Proving Temple's hypothesis for ¹Σg⁺, ³Σu⁺ and ¹Σu⁺ in H₅³⁺ (line, R = 2 bohr)

Two electrons move in the continuum around fixed nuclei: H(1), H(2), H(3), H(4) and H(5) lie on a line in that order, with spacing R, where R = 2. In atomic units Ĥ = h₁ + h₂ + 1/r₁₂, with h = −∇²/2 − 1/r_H(1) − 1/r_H(2) − 1/r_H(3) − 1/r_H(4) − 1/r_H(5). Energies omit the nuclear repulsion, 4·1/2 + 3·1/4 + 2·1/6 + 1/8 ≈ 3.208. The point group is D∞h, of whose rotations about the z axis only multiples of 45° are used to sort the states. In each of the sectors ¹Σg⁺ (totally symmetric), ³Σu⁺ (transforming like z) and ¹Σu⁺, the levels are E₀ ≤ E₁ ≤ …, with each multiplet counted once. How much repulsion must a bound on E₁ keep for Temple's inequality to bound E₀?

Bounds are rounded outwards (lower ones and ρ down, upper ones up). Gaps and widths come from the printed numbers, and the gaps are rounded up.

For a normalized ψ of K symmetrized correlated Gaussians, λ = ⟨Ĥ⟩ is an upper bound and r = (Ĥ − λ)ψ is the residual. If λ < ρ ≤ E₁, then (Ĥ − E₀)(Ĥ − ρ) ≥ 0, which gives Temple's E₀ ≥ λ − ‖r‖²/(ρ − λ). Even with half its kinetic energy, h is certified to stay above −3. So with T the electrons' kinetic energy and any s > 0, Ĥ + c ≥ (T + s)/2 for c = 6 + s/2. Dividing the product by Ĥ + c discounts the residual's short wavelengths, and gives the weighted bound E₀ ≥ λ − μ(ρ + c)/(ρ − λ) for a certified μ ≥ 2⟨r|(T + s)⁻¹|r⟩. Both norms are rounded up far enough to cover the rounding of λ.

The states of h below −0.631 are counted by the eigenvalues above 1 of its Birman–Schwinger kernel. Expanding that in 1425 Sturmians, with a bound on the rest, shows that eigenvalue number 24 is at most 0.982, so there are only 23: 5×σg + 4×σu + 3×πu + 2×πg + δg + δu. Gaussian orbitals |i⟩ approximate those, and 2×σg + 2×σu + πu + πg more allow for correlation. Bounds on their residuals prove h ≥ Σ eᵢ|i⟩⟨i| − 0.631(1 − P), where P projects on all 31. These are the main ones used below, with their radius about the centre of charge, their mean inverse distance from each kind of centre (which shows where they sit) and their e:

orbital | √⟨r²⟩ | ⟨1/r_H(1)⟩ | ⟨1/r_H(2)⟩ | ⟨1/r_H(3)⟩ | e
1σg | 1.83 | 0.29 | 0.60 | 0.90 | −2.0699
1σu | 2.71 | 0.39 | 0.68 | 0.45 | −1.8537
2σg | 3.18 | 0.49 | 0.47 | 0.59 | −1.6107
2σu | 3.81 | 0.56 | 0.42 | 0.35 | −1.3293
3σg | 3.7 | 0.46 | 0.51 | 0.51 | −1.1177
4σu | 5.9 | 0.26 | 0.26 | 0.25 | −0.6742

Without repulsion a configuration has its bare energy, the sum of its e. A state with an electron outside P is only known to lie above −2.0699 − 0.631 = −2.7009, a ceiling on every bound from these orbitals. Bazley's projection restores part of the repulsion: by Cauchy–Schwarz, 1/r₁₂ is at least the operator that is (Q r₁₂ Q)⁻¹ on a set Q of configurations and 0 elsewhere, so that replacement lowers every level. A bound is set either by an eigenvalue of the matrix inside Q or by something left outside. Q starts from the lowest two configurations. Each later step adds the lowest one outside if that holds the bound down, and otherwise the one that gains most at that step. The first few give a certificate: with their bare energies D on a diagonal and a rounded matrix M ≥ Q r₁₂ Q, completing squares in D + M⁻¹ − x leaves as many negative ones as there are eigenvalues below x. That is done with the exact M⁻¹ and shown rounded, without terms under 0.0005, and rounding M and x can leave it a little below the table's row for the same configurations. The conclusions use each table's last row, and not these short certificates. Each table also shows how far below λ the two bounds on E₀ fall with that ρ, rounded up.

¹Σg⁺ has 7·8/2 (σg⊗σg) + 6·7/2 (σu⊗σu) + 4·5/2 (πu⊗πu) + 3·4/2 (πg⊗πg) + 1·2/2 (δg⊗δg) + 1·2/2 (δu⊗δu) = 67 configurations. With K = 256 (110 s), λ = −3.6842180, ‖r‖² = 0.0142, s = 1, c = 6.5 and μ = 3.72×10⁻⁶.

added to Q | its bare energy | ρ set by | ρ | ρ − λ | Temple gap | weighted gap
nothing |  | (1σu)² | −3.708 | −0.0237820 | no bound | no bound
(1σg)² | −2.0699 − 2.0699 = −4.1398 | Q's matrix | −3.707 | −0.0227820 | no bound | no bound
(1σu)² | −1.8537 − 1.8537 = −3.7074 | 1σg 2σg | −3.681 | 0.0032180 | 4.42 | 0.0032588
1σg 2σg | −2.0699 − 1.6107 = −3.6806 | Q's matrix | −3.396 | 0.2882180 | 0.0493 | 0.0000401
1σu 2σu | −1.8537 − 1.3293 = −3.1830 | Q's matrix | −3.384 | 0.3002180 | 0.0473 | 0.0000387
(2σg)² | −1.6107 − 1.6107 = −3.2214 | Q's matrix | −3.376 | 0.3082180 | 0.0461 | 0.0000378
2σg 3σg | −1.6107 − 1.1177 = −2.7284 | Q's matrix | −3.373 | 0.3112180 | 0.0457 | 0.0000374
all 67 |  | Q's matrix | −3.355 | 0.3292180 | 0.0432 | 0.0000356

In this order it takes two configurations to lift ρ above λ. For the first three, with x = −3.399:

rows of M | rows of M⁻¹, to four decimals | diagonal of D + M⁻¹ − x
2.32  −0.72  0.70 | 0.4785  0.0763  −0.0787 | −0.2623
−0.72  3.35  −1.13 | 0.0763  0.3516  0.1088 | 0.0432
0.70  −1.13  3.16 | −0.0787  0.1088  0.3728 | 0.0912

The quadratic form is about −0.262(v₁ − 0.291v₂ + 0.300v₃)² + 0.115(v₃ + 0.749v₂)² + 0.0011v₂². Outside Q nothing is below (2σg)² at −3.2214, so E₁ ≥ −3.399, against the table's −3.396.

³Σu⁺ has 7·6 (σg⊗σu) + 4·3 (πu⊗πg) + 1·1 (δg⊗δu) = 55 configurations. With K = 256 (100 s), λ = −3.6321203, ‖r‖² = 0.0118, s = 1, c = 6.5 and μ = 2.43×10⁻⁶.

added to Q | its bare energy | ρ set by | ρ | ρ − λ | Temple gap | weighted gap
nothing |  | 1σu 2σg | −3.465 | 0.1671203 | 0.0707 | 0.0000442
1σg 1σu | −2.0699 − 1.8537 = −3.9236 | 1σu 2σg | −3.465 | 0.1671203 | 0.0707 | 0.0000442
1σu 2σg | −1.8537 − 1.6107 = −3.4644 | 1σg 2σu | −3.400 | 0.2321203 | 0.0509 | 0.0000325
1σg 2σu | −2.0699 − 1.3293 = −3.3992 | Q's matrix | −3.223 | 0.4091203 | 0.0289 | 0.0000195
2σg 2σu | −1.6107 − 1.3293 = −2.9400 | Q's matrix | −3.209 | 0.4231203 | 0.0279 | 0.0000190
1σu 3σg | −1.8537 − 1.1177 = −2.9714 | Q's matrix | −3.206 | 0.4261203 | 0.0277 | 0.0000188
2σu 3σg | −1.3293 − 1.1177 = −2.4470 | Q's matrix | −3.203 | 0.4291203 | 0.0275 | 0.0000187
all 55 |  | Q's matrix | −3.197 | 0.4351203 | 0.0272 | 0.0000185

Dropping the repulsion already gives ρ > λ. For the first three, with x = −3.224:

rows of M | rows of M⁻¹, to four decimals | diagonal of D + M⁻¹ − x
3.68  −1.10  0.59 | 0.2969  0.0661  −0.0341 | −0.4027
−1.10  4.62  −0.63 | 0.0661  0.2360  0.0280 | −0.0044
0.59  −0.63  3.92 | −0.0341  0.0280  0.2647 | 0.0895

The quadratic form is about −0.403(v₁ − 0.164v₂ + 0.085v₃)² + 0.0924(v₃ + 0.242v₂)² + 0.0010v₂². Outside Q nothing is below 1σu 3σg at −2.9714, so E₁ ≥ −3.224, against the table's −3.223.

¹Σu⁺ has 7·6 (σg⊗σu) + 4·3 (πu⊗πg) + 1·1 (δg⊗δu) = 55 configurations. With K = 256 (110 s), λ = −3.4413644, ‖r‖² = 0.0172, s = 1, c = 6.5 and μ = 5.49×10⁻⁶.

added to Q | its bare energy | ρ set by | ρ | ρ − λ | Temple gap | weighted gap
nothing |  | 1σu 2σg | −3.465 | −0.0236356 | no bound | no bound
1σg 1σu | −2.0699 − 1.8537 = −3.9236 | 1σu 2σg | −3.465 | −0.0236356 | no bound | no bound
1σu 2σg | −1.8537 − 1.6107 = −3.4644 | 1σg 2σu | −3.400 | 0.0413644 | 0.416 | 0.0004115
1σg 2σu | −2.0699 − 1.3293 = −3.3992 | Q's matrix | −3.126 | 0.3153644 | 0.0546 | 0.0000588
1σu 3σg | −1.8537 − 1.1177 = −2.9714 | Q's matrix | −3.112 | 0.3293644 | 0.0523 | 0.0000565
1σg 4σu | −2.0699 − 0.6742 = −2.7441 | Q's matrix | −3.109 | 0.3323644 | 0.0518 | 0.0000561
2σg 2σu | −1.6107 − 1.3293 = −2.9400 | Q's matrix | −3.107 | 0.3343644 | 0.0515 | 0.0000558
all 55 |  | Q's matrix | −3.091 | 0.3503644 | 0.0491 | 0.0000535

In this order it takes two configurations to lift ρ above λ. For the first three, with x = −3.129:

rows of M | rows of M⁻¹, to four decimals | diagonal of D + M⁻¹ − x
2.24  −0.49  0.78 | 0.4896  0.0605  −0.0859 | −0.3050
−0.49  2.70  −0.89 | 0.0605  0.4087  0.0829 | 0.0733
0.78  −0.89  3.82 | −0.0859  0.0829  0.2986 | 0.0284

The quadratic form is about −0.305(v₁ − 0.198v₂ + 0.281v₃)² + 0.0853(v₂ + 0.772v₃)² + 0.0018v₃². Outside Q nothing is below 1σu 3σg at −2.9714, so E₁ ≥ −3.129, against the table's −3.126.

Below, E₀ is enclosed by λ and the smallest gap. Separate Ritz calculations bound E₁ from above. The width of E₀'s enclosure is given relative to the ionization energy (the ion's ground energy, from a separate trial function, less this level's upper bound: −2.070 + 3.684 = 1.614 for ¹Σg⁺, −2.070 + 3.632 = 1.562 for ³Σu⁺, −2.070 + 3.441 = 1.371 for ¹Σu⁺).

sector | leading configurations of E₀ → E₁ (uncertified) | E₀ | width | E₁ | E₁ − E₀
¹Σg⁺ | (1σg)² (76%) → (1σu)² (45%) | [−3.6842536, −3.6842180] | 0.0022% | [−3.355, −3.334] | [0.329, 0.351]
³Σu⁺ | 1σg 1σu (95%) → 1σu 2σg (87%) | [−3.6321388, −3.6321203] | 0.0012% | [−3.197, −3.192] | [0.435, 0.441]
¹Σu⁺ | 1σg 1σu (80%) → 1σg 2σu (43%) | [−3.4414179, −3.4413644] | 0.0039% | [−3.091, −3.068] | [0.350, 0.374]

The lowest triplet is ³Σu⁺, as the same methods give ³Σg⁺ ≥ −3.3737, ³Πu ≥ −2.9587, ³Πg ≥ −2.8341 and at least −2.7009 in every other sector.